Building the Kantorovich potential of five electrons on 12 sites of a square lattice

A finite lattice model has five electrons, at most one per site. The sites are A (0,0), B (1,0), C (2,0), D (0,1), E (1,1), F (2,1), G (3,1), H (0,2), J (1,2), K (2,2), L (0,3), M (1,3):

  A B C
  D E F G
  H J K
  L M

The Coulomb pair energy 60/r is rounded to w = 60, 42, 30, 27, 21, 20, 19, 17 at squared distances r² = 1, 2, 4, 5, 8, 9, 10, 13. The mean occupations are ρ = A 0.2, B 0.4, C 0.3, D 0.5, E 0.9, F 0.6, G 0.1, H 0.4, J 0.8, K 0.5, L 0.1, M 0.2. A plan is a mixture of configurations (lists of occupied sites) with these means, and V is the least mean repulsion of any plan. No quantum state with these occupations has less.

The pair energies are
   B  C  D  E  F  G  H  J  K  L  M
A 60 30 60 42 27 19 30 27 21 20 19
B    60 42 60 42 27 27 30 27 19 20
C       27 42 60 42 21 27 30 17 19
D          60 30 20 60 42 27 30 27
E             60 30 42 60 42 27 30
F                60 27 42 60 21 27
G                   19 27 42 17 21
H                      60 30 60 42
J                         60 42 60
K                            27 42
L                               60

Given any potential u on the sites, call a configuration's repulsion minus its sum of u its net energy. If c is the lowest of the 792 net energies, averaging gives V ≥ c + Σ u_i ρ_i. Start from the Fermi–Amaldi potential, 4/5 of Σ_{j≠i} w_ij ρ_j, rounded: u = A 135, B 150, C 138, D 152, E 167, F 158, G 125, H 149, J 159, K 149, L 123, M 134. The lowest are ACHKM, BDGKL, with c = 284 − 135 − 138 − 149 − 149 − 134 = −421, so V ≥ −421 + 762.4 = 341.4.

If every lowest configuration has at most k electrons in a set S, but ρ(S) > k, raising u on S by δ gains δ(ρ(S) − k), until a fuller configuration ties. Each step scans many sets for an S with a large gain. It lists the configurations that are lowest, then one that ties with them soonest and its present net energy.
1. S = DEFHJK has ρ = 3.7 but gets 2 from ACHKM, BDGKL. ACEHK has 3 there, at 330 − 135 − 138 − 167 − 149 − 149 = −408, so δ = 13. Now u = (135, 150, 138, 165, 180, 171, 125, 162, 172, 162, 123, 134), c = −447, V ≥ 363.5.
2. S = EJ has ρ = 1.7 but gets at most 1 from ACEHK, ACHKM, AEGHK, BDGKL. AEGJL has 2 there, at 311 − 135 − 180 − 125 − 172 − 123 = −424, so δ = 23. Now u = (135, 150, 138, 165, 203, 171, 125, 162, 195, 162, 123, 134), c = −470, V ≥ 379.6.
3. S = DEFHJK has ρ = 3.7 but gets at most 3 from ACEHK, AEGHK, AEGJL. AEFHK has 4 there, at 381 − 135 − 203 − 171 − 162 − 162 = −452, so δ = 18. Now u = (135, 150, 138, 183, 221, 189, 125, 180, 213, 180, 123, 134), c = −524, V ≥ 392.2.
4. S = BCEFGM has ρ = 2.5 but gets 2 from ACEHK, AEFHK, AEGHK. AEFHM has 3 there, at 346 − 135 − 221 − 189 − 180 − 134 = −513, so δ = 11. Now u = (135, 161, 149, 183, 232, 200, 136, 180, 213, 180, 123, 145), c = −546, V ≥ 397.7.
5. S = BDEJ has ρ = 2.6 but gets 1 from ACEHK, AEFHK, AEFHM, AEGHK, CEHKM. AEFHJ has 2 there, at 417 − 135 − 232 − 200 − 180 − 213 = −543, so δ = 3. Now u = (135, 164, 149, 186, 235, 200, 136, 180, 216, 180, 123, 145), c = −549, V ≥ 402.5.
6. S = BEFJK has ρ = 3.2 but gets at most 3 from ACEHK, AEFHJ, AEFHK, AEFHM, AEGHK, BDFJL, BDFJM, BEGHJ, BEGHK, CDEHK, CDEJK, CDEKM, CEHKM. BEFHJ has 4 there, at 450 − 164 − 235 − 200 − 180 − 216 = −545, so δ = 4. Now u = (135, 168, 149, 186, 239, 204, 136, 180, 220, 184, 123, 145), c = −561, V ≥ 403.3.
7. S = ABCEFGJKLM has ρ = 4.1 but gets 4 from AEFHJ, AEFHK, BDFJL, BDFJM, BEFHJ, BEGHJ, BEGHK, CDEJK. AEFJL has 5 there, at 368 − 135 − 239 − 204 − 220 − 123 = −553, so δ = 8. Now u = (143, 176, 157, 186, 247, 212, 144, 180, 228, 192, 131, 153), c = −593, V ≥ 404.1.
8. S = EFGJKM has ρ = 3.1 but gets at most 3 from AEFHJ, AEFHK, AEFJL, BDFJL, BDFJM, BEFHJ, BEGHJ, BEGHK, CDEJK. AEFJM has 4 there, at 394 − 143 − 247 − 212 − 228 − 153 = −589, so δ = 4. Now u = (143, 176, 157, 186, 251, 216, 148, 180, 232, 196, 131, 157), c = −605, V ≥ 404.5.
9. S = DEFG has ρ = 2.1 but gets 2 from AEFHJ, AEFHK, AEFJL, AEFJM, BDFJM, BEFHJ, BEGHJ, BEGHK, CDEJK. DEFJM has 3 there, at 438 − 186 − 251 − 216 − 232 − 157 = −604, so δ = 1. Now u = (143, 176, 157, 187, 252, 217, 149, 180, 232, 196, 131, 157), c = −607, V ≥ 404.6.

The lowest configurations can now be mixed into ρ, and such a plan attains the bound:
probability | configuration | repulsion | sum of u
0.3 | CDEJK | 27 + 42 + 27 + 30 + 60 + 42 + 27 + 60 + 42 + 60 = 417 | 1024
0.2 | BEFHJ | 60 + 42 + 27 + 30 + 60 + 42 + 60 + 27 + 42 + 60 = 450 | 1057
0.1 | AEFHK | 42 + 27 + 30 + 21 + 60 + 42 + 42 + 27 + 60 + 30 = 381 | 988
0.1 | AEFJL | 42 + 27 + 27 + 20 + 60 + 60 + 27 + 42 + 21 + 42 = 368 | 975
0.1 | BDFJM | 42 + 42 + 30 + 20 + 30 + 42 + 27 + 42 + 27 + 60 = 362 | 969
0.1 | BEGHK | 60 + 27 + 27 + 27 + 30 + 42 + 42 + 19 + 42 + 30 = 346 | 953
0.1 | DEFJM | 60 + 30 + 42 + 27 + 60 + 60 + 30 + 42 + 27 + 60 = 438 | 1045
Hence V = 0.3·417 + 0.2·450 + 0.1·381 + 0.1·368 + 0.1·362 + 0.1·346 + 0.1·438 = 404.6, which is 71.72 below the mean field, Σ_{i<j} w_ij ρ_i ρ_j = 476.32. Relative to that 71.72, the gap was 88% initially, 35% after step 2, 2.9% after step 5, 0.70% after step 7 and 0.14% after step 8.

A state with this density exceeds V by its mean net energy above c. The next configurations are BDFJK (1 above), DEFGJ (1 above), DEGJK (1 above), BEFHM (2 above), BEFJL (2 above) and DEFJL (2 above). So any state with this density, quantum or classical, whose repulsion is at most 404.7 has at least 90% of its probability on the ten lowest ones.